Overlapping pair projectors on a tree of eight sites

Each site has d states, and Pᵢⱼ projects two sites on the pair state (i,j) = Σₖ|kk⟩/√d. Enclose the lowest eigenvalue E₀ of
  (a) H = −P₁₂ − 2P₂₃ − 2P₃₄ − 2P₄₅ − 2P₄₆ − 4P₅₇ − 4P₆₈, with d = 3
  (b) H = −2P₁₂ − 2P₂₃ − 3P₃₄ − 3P₄₅ − 3P₄₆ − 2P₅₇ − 2P₆₈, with d = 3
  (c) H = −2P₁₂ − 2P₂₃ − 3P₃₄ − 2P₄₅ − 2P₄₆ − 2P₅₇ − 2P₆₈, with d = 5
  (d) H = −P₁₂ − 4P₂₃ − P₃₄ − 2P₄₅ − 4P₄₆ − 2P₅₇ − 2P₆₈, with d = 5

Bounds, including intermediate ones, are rounded outwards (lower ones down, upper ones up). Percentages come from the rounded numbers as printed.

(a) Giving each term its own lowest eigenvalue, E₀ ≥ −17. Two projectors that share a site obey PP′P = P/d², so their ranges overlap by 1/d. Divide each bond's coupling into weights w for its two ends. Around one site, Σ wP is then at most the top eigenvalue of the Gram matrix with diagonal w and other entries √(ww′)/d. That matrix is diagonal plus rank one, so a number λ, no less than any w, is at least that eigenvalue if Σ w/(dλ − (d − 1)w) ≤ 1. Split −H into the left sides of
  P₁₂ + (1/2)P₂₃ ≤ 1.1, as 1/1.3 + 0.5/2.3 ≤ 0.9867
  (3/2)P₂₃ + 2P₃₄ ≤ 2.38, as 1.5/4.14 + 2/3.14 ≤ 0.9993
  2P₄₅ + 4P₅₇ ≤ 4.38, as 2/9.14 + 4/5.14 ≤ 0.9971
  2P₄₆ + 4P₆₈ ≤ 4.38, as 2/9.14 + 4/5.14 ≤ 0.9971
So E₀ ≥ −12.24.

For an upper bound, take 2a + b with a = (1,2)(3,4)(5,7)(6,8), b = (1,4)(2,3)(5,7)(6,8). Two such products, drawn together, form loops, and overlap by d^(loops − pairs). Pᵢⱼ multiplies that by 1 if i and j are an odd number of steps apart on a loop, by 1/d if an even number, and by 1/d² if on different loops. So
  ⟨a|H|a⟩ = −(11 + 6/9) = −35/3
  ⟨a|b⟩ = 1/3, ⟨a|H|b⟩ = −(1/3)(13 + 4/9) = −121/27
  ⟨b|H|b⟩ = −(10 + 7/9) = −97/9
and ⟨H⟩ = [4·(−35/3) + 4·(−121/27) − 97/9]/[4 + 4·(1/3) + 1] = −2035/171 ≤ −11.9005.

Hence −12.24 ≤ E₀ ≤ −11.9005, a gap of 3.4% of the trial energy's depth below the spectrum's mean (at −17/9). Numerically (uncertified) E₀ ≈ −12.0916, so the upper bound has 56% of the slack.

(b) Term by term, E₀ ≥ −17. Split −H into the left sides of
  2P₁₂ + (3/2)P₂₃ ≤ 2.38, as 2/3.14 + 1.5/4.14 ≤ 0.9993
  (1/2)P₂₃ + (1/2)P₃₄ ≤ 2/3, as 0.5/1 + 0.5/1 = 1
  (5/2)P₃₄ + (3/2)P₄₅ + (3/2)P₄₆ ≤ 3.2, as 2.5/4.6 + 1.5/6.6 + 1.5/6.6 ≤ 0.9981
  (3/2)P₄₅ + 2P₅₇ ≤ 2.38, as 1.5/4.14 + 2/3.14 ≤ 0.9993
  (3/2)P₄₆ + 2P₆₈ ≤ 2.38, as 1.5/4.14 + 2/3.14 ≤ 0.9993
So E₀ ≥ −1651/150 ≥ −11.0067.

For an upper bound, take 3a + b + c with a = (1,2)(3,4)(5,7)(6,8), b = (1,2)(3,7)(4,5)(6,8), c = (1,2)(3,8)(4,6)(5,7). So
  ⟨a|H|a⟩ = −(9 + 8/9) = −89/9
  ⟨a|b⟩ = 1/3, ⟨a|H|b⟩ = −(1/3)(12 + 5/9) = −113/27
  ⟨a|c⟩ = 1/3, ⟨a|H|c⟩ = −(1/3)(12 + 5/9) = −113/27
  ⟨b|H|b⟩ = −(7 + 10/9) = −73/9
  ⟨b|c⟩ = 1/9, ⟨b|H|c⟩ = −(1/9)(15 + 2/9) = −137/81
  ⟨c|H|c⟩ = −(7 + 10/9) = −73/9
and ⟨H⟩ = [9·(−89/9) + 6·(−113/27) + 6·(−113/27) − 73/9 + 2·(−137/81) − 73/9]/[9 + 6·(1/3) + 6·(1/3) + 1 + 2·(1/9) + 1] ≤ −10.4339.

Hence −11.0067 ≤ E₀ ≤ −10.4339, a gap of 6.7% of the trial energy's depth below the spectrum's mean (at −17/9). Numerically E₀ ≈ −10.6169, so the lower bound has 68% of the slack.

(c) Term by term, E₀ ≥ −15. Split −H into the left sides of
  2P₁₂ + (3/2)P₂₃ ≤ 2.18, as 2/2.9 + 1.5/4.9 ≤ 0.9958
  (1/2)P₂₃ + P₃₄ ≤ 1.04, as 0.5/3.2 + 1/1.2 ≤ 0.9896
  2P₃₄ + P₄₅ + P₄₆ ≤ 2.17, as 2/2.85 + 1/6.85 + 1/6.85 ≤ 0.9938
  P₄₅ + 2P₅₇ ≤ 2.08, as 1/6.4 + 2/2.4 ≤ 0.9896
  P₄₆ + 2P₆₈ ≤ 2.08, as 1/6.4 + 2/2.4 ≤ 0.9896
So E₀ ≥ −9.55.

For an upper bound, take 4a + b with a = (1,2)(3,4)(5,7)(6,8), b = (1,2)(3,7)(4,5)(6,8). So
  ⟨a|H|a⟩ = −(9 + 6/25) = −231/25
  ⟨a|b⟩ = 1/5, ⟨a|H|b⟩ = −(1/5)(11 + 4/25) = −279/125
  ⟨b|H|b⟩ = −(6 + 9/25) = −159/25
and ⟨H⟩ = [16·(−231/25) + 8·(−279/125) − 159/25]/[16 + 8·(1/5) + 1] = −7169/775 ≤ −9.2503.

Hence −9.55 ≤ E₀ ≤ −9.2503, a gap of 3.5% of the trial energy's depth below the spectrum's mean (at −3/5).

(d) Term by term, E₀ ≥ −16. Split −H into the left sides of
  P₁₂ + (5/2)P₂₃ ≤ 2.57, as 1/8.85 + 2.5/2.85 ≤ 0.9902
  (3/2)P₂₃ + (1/2)P₃₄ ≤ 1.53, as 1.5/1.65 + 0.5/5.65 ≤ 0.9976
  (1/2)P₃₄ + (1/2)P₄₅ + P₄₆ ≤ 1.09, as 0.5/3.45 + 0.5/3.45 + 1/1.45 ≤ 0.9796
  (3/2)P₄₅ + 2P₅₇ ≤ 2.18, as 1.5/4.9 + 2/2.9 ≤ 0.9958
  3P₄₆ + 2P₆₈ ≤ 3.2, as 3/4 + 2/8 = 1
So E₀ ≥ −10.57.

For an upper bound, take 4a + b with a = (1,8)(2,3)(4,6)(5,7), b = (1,4)(2,3)(5,7)(6,8). So
  ⟨a|H|a⟩ = −(10 + 6/25) = −256/25
  ⟨a|b⟩ = 1/5, ⟨a|H|b⟩ = −(1/5)(12 + 4/25) = −304/125
  ⟨b|H|b⟩ = −(8 + 8/25) = −208/25
and ⟨H⟩ = [16·(−256/25) + 8·(−304/125) − 208/25]/[16 + 8·(1/5) + 1] = −7984/775 ≤ −10.3019.

Hence −10.57 ≤ E₀ ≤ −10.3019, a gap of 2.8% of the trial energy's depth below the spectrum's mean (at −16/25).